Lowest level of a quantum-well structure with 150 meV barriers

In this cross-section the outer rectangles reach to infinity. The inner columns are 4 and 8 nm wide, and the inner rows, from the top, 5 and 5 nm high.

  1   [2]   3    4
  5   [6]  [7]   8
  9  [10] [11] [12]
 13   14   15   16

Brackets mark the well material, with V = 0 and effective mass m = 0.067. Elsewhere V = 150 meV and m = 0.084. Bound the lowest level E of −∇·c∇ + V in the plane, where c = (38.1/m) meV·nm², and its binding energy below the continuum of the quantum wells. Where is the coarse lower bound's slack?

Bounds, including those on the binding energy, are rounded outwards (lower ones down, upper ones up). Gaps and binding energies come from the printed bounds.

In meV and nm, c = 568.7 in the well and 453.6 outside. Motion along any one column or row costs at least that line's one-dimensional lowest level ε.

line | well widths | ε ≥
column 1, 5, 9, 13 | no well | 150
column 2, 6, 10, 14 | unbounded | 0
column 3, 7, 11, 15 | 10 nm | 26.9
column 4, 8, 12, 16 | 5 nm | 61.3
row 1, 2, 3, 4 | 4 nm | 75.2
row 5, 6, 7, 8 | 12 nm | 20.8
row 9, 10, 11, 12 | unbounded | 0
row 13, 14, 15, 16 | no well | 150

The outermost lines put the continuum's edge between 61.3288 and 61.3289. With ε as the potential along the other axis, and the smaller c throughout, the adiabatic bound is E ≥ 34.3 by columns and 31.2 by rows. Hard walls around a 12×10 nm rectangle give E ≤ 568.7×61π²/3600 ≤ 95.2, too high to show binding.

Hersch's method gives each shared border its own number p, and adds p∫ψ² over that border to the energy on one side and −p∫ψ² on the other, which changes nothing in total. Each rectangle then separates into intervals with these Robin coefficients at their ends (c∂ψ/∂n + pψ = 0), and E is at least the lowest rectangle's level. The table gives each interval's two coefficients and its ground state, with rounded constants and coordinates measured within the rectangle, and adds up the exact levels, each rounded down.

rectangle | x ends: ground state | y ends: ground state | level ≥
1 | (open, −214): exp(0.472x) | (−58, open): exp(−0.128y) | 150 − 101.0 − 7.5 = 41.5
2 | (214, 84): cos(0.323x − 0.86) | (−100, open): exp(−0.176y) | 59.2 − 17.6 = 41.6
3 | (−84, 136): sinh(0.180(8−x) + 0.69) | (−206, open): exp(−0.454y) | 150 − 14.8 − 93.6 = 41.6
4 | (−136, open): exp(−0.300x) | (−174, open): exp(−0.384y) | 150 − 40.8 − 66.8 = 42.4
5 | (open, −234): exp(0.516x) | (14, 58): cos(0.167y − 0.18) | 150 − 120.8 + 12.6 = 41.8
6 | (234, −36): sin(0.203x + 0.46) | (12, 100): cos(0.179y − 0.12) | 23.3 + 18.1 = 41.4
7 | (36, 170): sin(0.174(8−x) + 0.53) | (−2, 206): sin(0.207(5−y) + 0.52) | 17.2 + 24.3 = 41.5
8 | (−170, open): exp(−0.375x) | (−142, 174): sinh(0.310(5−y) + 1.1) | 150 − 63.8 − 43.7 = 42.5
9 | (open, −236): exp(0.520x) | (156, −14): sin(0.183y + 0.49) | 150 − 122.8 + 15.1 = 42.3
10 | (236, −48): sin(0.181x + 0.41) | (232, −12): sin(0.202y + 0.46) | 18.5 + 23.0 = 41.5
11 | (48, 88): cos(0.158x − 0.49) | (232, 2): sin(0.219y + 0.49) | 14.2 + 27.2 = 41.4
12 | (−88, open): exp(−0.155x) | (214, 142): cos(0.311y − 0.88) | −13.7 + 55.0 = 41.3
13 | (open, −156): exp(0.344x) | (open, −156): exp(0.344y) | 150 − 53.7 − 53.7 = 42.6
14 | (156, −42): sin(0.152x + 0.42) | (open, −232): exp(0.511y) | 150 + 10.4 − 118.7 = 41.7
15 | (42, 52): cos(0.150x − 0.55) | (open, −232): exp(0.511y) | 150 + 10.2 − 118.7 = 41.5
16 | (−52, open): exp(−0.115x) | (open, −214): exp(0.472y) | 150 − 6.0 − 101.0 = 43.0

Hence E ≥ 41.3, set by rectangle 12. Subdividing tightens this. Each row below uses the optimal p on its grid for the lower bound, and Rayleigh–Ritz with piecewise biquadratic functions for the upper one. Those end in exponential tails.

parts per inner side | per open side | numbers p | lower | upper | gap/binding | time
1 | 1 | 24 | 41.58 | 43.90 | 12% | 8 ms
2 | 2 | 112 | 42.14 | 42.55 | 2.2% | 20 ms
4 | 4 | 480 | 42.299 | 42.371 | 0.38% | 60 ms
8 | 8 | 1984 | 42.343 | 42.362 | 0.10% | 0.2 s
16 | 17 | 8580 | 42.3558 | 42.3602 | 0.023% | 1.2 s

It binds by 18.9686 to 18.9731 meV (the table divides by the first), where the adiabatic bound allows 27.1 and the certificate 20.1.

With undivided rectangles, the best p makes all 16 levels equal, and their Lagrange multipliers act as probabilities. On the best trial state the 16 inequalities have a total slack of 42.3602 − 41.58 ≈ 0.78. The shares, uncertified, are:

rectangle | multiplier | trial probability | slack
11 | 30.4% | 31.4% | 11.1%
7 | 30.3% | 30.3% | 13.9%
6 | 10.8% | 11.0% | 6.1%
10 | 8.2% | 9.0% | 0.2%
12 | 7.3% | 6.1% | 11.0%
2 | 3.8% | 2.7% | 10.1%
3 | 2.3% | 2.4% | 23.3%
15 | 1.9% | 2.0% | 0.2%
8 | 1.6% | 1.8% | 21.6%
5 | 0.9% | 0.9% | 0.2%
9 | 0.6% | 0.7% | 0.1%
16 | 0.8% | 0.6% | 0.5%
14 | 0.5% | 0.6% | 0.1%
1 | 0.5% | 0.3% | 0.8%
the other two together | 0.1% | 0.2% | 0.8%